A stack of two layers of electrons

Fermions with the Coulomb interaction fill parallel planes, each with density 1/(πr_s²) and a neutralizing background in that plane, with no tunnelling. In Hartree units, we bound the ground-state energy per particle, ε, for d = 0.4, 0.8 and 2.

Layer | Height z | Charge | r_s | Flavours | Mass
1 | 0 | −1 | 1.5 | 4 | 1
2 | d | −1 | 1 | 4 | 5

Bounds on ε are rounded outwards (lower ones down, upper ones up). Gaps and the trial's gain come from the printed numbers.

A layer with ν flavours has kinetic energy at least t = 1/(ν m r_s²), and its Fermi sea has the exchange energy −8/(3π√ν r_s). From above, each layer is independently a sea, a polarized sea or a crystal (a polarized determinant of Gaussians on a triangular lattice). Let x be its share of the particles.

Layer | Share x | t | Exchange | Best state | Kinetic | Potential
1 | 4/13 | 0.1111 | −0.283 | sea | 0.1111 | −0.2829
2 | 9/13 | 0.0500 | −0.424 | crystal | 0.2519 | −0.9167
So Σxt = 0.0688 and ε ≤ −0.513.

From below (Onsager, Lieb–Narnhofer), smear each charge of layer i, and its background, over a ball of radius Rᵢ, and let zᵢⱼ be the layers' distances. By Newton's theorem that can only lower repulsion. The smeared energy is positive, once the self-energies 3x/(5R) are added. A sheet's potential is −2πn|z|, so unsmearing the backgrounds costs xᵢ⟨|zᵢⱼ + h − h′| − zᵢⱼ⟩/r_s,j² for each ordered pair of layers, h and h′ being heights in their balls. Within a layer that's 18xR/(35r_s²). For hollow shells 3/5 and 18/35 become 1/2 and 2/3.

d = 0.4 | 1 | 2
R | 0.96 | 0.93
R/r_s | 0.64 | 0.93
self-energy | 0.1923 | 0.4467
own background | 0.0675 | 0.3311
The overlap 1–2 (0.96 + 0.93 > 0.4) costs 0.1134. So ε ≥ 0.0688 − 0.6390 − 0.3986 − 0.1134, which certifies −1.083.

d = 0.8 | 1 | 2
R | 1.1 | 0.98
R/r_s | 0.73 | 0.98
self-energy | 0.1678 | 0.4239
own background | 0.0774 | 0.3489
The overlap 1–2 (1.1 + 0.98 > 0.8) costs 0.0426. So ε ≥ 0.0688 − 0.5917 − 0.4263 − 0.0426, which certifies −0.992.

d = 2 | 1 | 2
R | 1.57 | 1.07
R/r_s | 1.0 | 1.1
self-energy | 0.1176 | 0.3882
own background | 0.1104 | 0.3810
The overlap 1–2 (1.57 + 1.07 > 2) costs 0.0007. So ε ≥ 0.0688 − 0.5058 − 0.4914 − 0.0007, which certifies −0.930.

ε ≥ | d = 0.4 | d = 0.8 | d = 2
equal shells | −1.134 (R = 0.75) | −1.040 (R = 0.81) | −0.983 (R = 0.95)
unequal shells | −1.134 | −1.038 | −0.968
unequal balls | −1.083 | −0.992 | −0.930
best gap/0.582, the trial's gain over Σxt | 98% | 82% | 72%